Thermal correlation of the spin-½ XXZ model on the martini lattice at T = 16

The infinite martini lattice has sites A, B, C and D in each cell (x,y). The bonds are A–B, A–C, A–D(0,−1), B–C, B–D(−1,0), C–D and their translates, where a bare letter means cell 0. Each site has Pauli matrices X, Y, Z, and H is the sum of XᵢXⱼ + YᵢYⱼ − 2 ZᵢZⱼ over bonds. Bound ⟨Z₁Z₂⟩, where spin 1 is on A and spin 2 is on B, in any equilibrium state at temperature T = 16 that has all of H's symmetries.

Bounds are rounded outwards (lower ones down, upper ones up), unless marked "about". Gaps come from the printed numbers.

In equilibrium no local operator a can lower the free energy, which gives the energy–entropy balance ⟨a†[H,a]⟩/T ≥ ⟨a†a⟩ ln(⟨a†a⟩/⟨aa†⟩). The right side is convex, and so at least its tangent (1 + t)⟨a†a⟩ − c⟨aa†⟩ whenever c ≥ eᵗ.

Number the nearby sites 3 = C, 4 = D(0,−1), 5 = D(−1,0). Then [H, X₁] = −2iZ₁Y₂ − 4iY₁Z₂ − 2iZ₁Y₃ − 4iY₁Z₃ − 2iZ₁Y₄ − 4iY₁Z₄ and [H, Z₁] = −2iY₁X₂ + 2iX₁Y₂ − 2iY₁X₃ + 2iX₁Y₃ − 2iY₁X₄ + 2iX₁Y₄, and so on. Symmetry, with complex conjugation, reduces the averages needed below to m₁ = ⟨Z₁Z₂⟩, m₂ = ⟨X₁X₂⟩, m₃ = ⟨X₁X₄⟩, m₄ = ⟨Z₁Z₄⟩, m₅ = ⟨Z₂Z₄⟩ and m₆ = ⟨X₂X₄⟩. Each inequality is scaled to whole numbers.

For a lower bound:
a = X₁X₂ − Y₁Y₂ has ⟨a†a⟩ = 2 + 2m₁, ⟨aa†⟩ = 2 + 2m₁ and ⟨a†[H,a]⟩ = 32m₁ − 8m₂ − 8m₃ + 16m₄ + 16m₅, and with t = 0, c = 1 gives 4m₁ − m₂ − m₃ + 2m₄ + 2m₅ ≥ 0.
a = X₂ + X₁ + iY₁Z₂ + iZ₁Y₂ has ⟨a†a⟩ = 4 − 4m₁ + 8m₂, ⟨aa†⟩ = 4 + 4m₁ and ⟨a†[H,a]⟩ = −24 + 24m₁ − 80m₂ − 16m₃ + 16m₄ − 16m₅ − 16m₆, and with t = −1/8, c = 23/26 gives −19 + 111m₁ − 156m₂ − 13m₃ + 13m₄ − 13m₅ − 13m₆ ≥ 0.
a = X₂ − X₁ − iY₁Z₂ + iZ₁Y₂ has ⟨a†a⟩ = 4 − 4m₁ − 8m₂, ⟨aa†⟩ = 4 + 4m₁ and ⟨a†[H,a]⟩ = −8 + 8m₁ + 16m₂ − 16m₃ + 16m₄ − 16m₅ + 16m₆, and with t = 1/4, c = 9/7 gives −5 + 149m₁ + 154m₂ − 14m₃ + 14m₄ − 14m₅ + 14m₆ ≥ 0.
The positive operator (1 + Z₂Z₄)(1 − Z₁Z₄) gives 1 − m₁ − m₄ + m₅ ≥ 0.
The positive operator (1 + X₁X₄)(1 + Y₁Y₄) gives 1 + 2m₃ − m₄ ≥ 0.
Added with weights 71, 18, 19, 356, 285, these make 204 + 4757m₁ + 47m₂ − m₃ + m₄ − 2m₅ + 32m₆ ≥ 0. As no m exceeds 1 in size, m₁ ≥ −287/4757, about −0.060.

For an upper bound:
a = X₂ − X₁ + iY₁Z₂ − iZ₁Y₂ has ⟨a†a⟩ = 4 + 4m₁, ⟨aa†⟩ = 4 − 4m₁ − 8m₂ and ⟨a†[H,a]⟩ = 8 + 40m₁ − 16m₂ − 16m₃ + 16m₄ + 16m₅, and with t = 1/2, c = 5/3 gives 7 − 61m₁ − 86m₂ − 6m₃ + 6m₄ + 6m₅ ≥ 0.
a = X₂ + X₁ − iY₁Z₂ − iZ₁Y₂ has ⟨a†a⟩ = 4 + 4m₁, ⟨aa†⟩ = 4 − 4m₁ + 8m₂ and ⟨a†[H,a]⟩ = 24 + 56m₁ − 16m₂ − 16m₃ + 16m₄ + 16m₅, and with t = 1, c = 11/4 gives 9 − 31m₁ + 42m₂ − 2m₃ + 2m₄ + 2m₅ ≥ 0.
The positive operator (1 − Z₂Z₄)(1 − Z₁Z₄) gives 1 + m₁ − m₄ − m₅ ≥ 0.
The positive operator (1 + X₁X₄)(1 + Y₁Y₄) gives 1 + 2m₃ − m₄ ≥ 0.
Added with weights 13, 27, 66, 66, these make 466 − 1564m₁ + 16m₂ + 66m₅ ≥ 0. As no m exceeds 1 in size, m₁ ≤ 137/391, about 0.350.

Imposing this for every a on k connected sites, at 12 equally spaced t up to ±0.55, with stationarity and positive density matrices on k + 1 sites, is a semidefinite program. Gaps are relative to a 14-site cluster's uncertified 0.13.
k | shapes of k sites | unknown averages | m₁ ≥ | m₁ ≤ | gap | time
1 | 2 | 4 | −1.000 | 1.000 | 1538% | 0.2 s
2 | 2 | 8 | 0.057 | 0.224 | 128% | 0.2 s
3 | 3 | 58 | 0.105 | 0.175 | 54% | 2 s

At k = 3, the range is [−0.334, 1.000] without the balance inequalities, [0.100, 0.286] with only the negative t, [0.085, 0.175] with only the positive t, and [0.102, 0.177] with four t up to ±0.45. Leaving out stationarity changes neither end by as much as 0.001. At other temperatures, with the t spaced to suit, it is [0.030, 0.035] at T = 64, [0.059, 0.075] at T = 32, [0.152, 0.425] at T = 8 and [0.169, 0.804] at T = 4.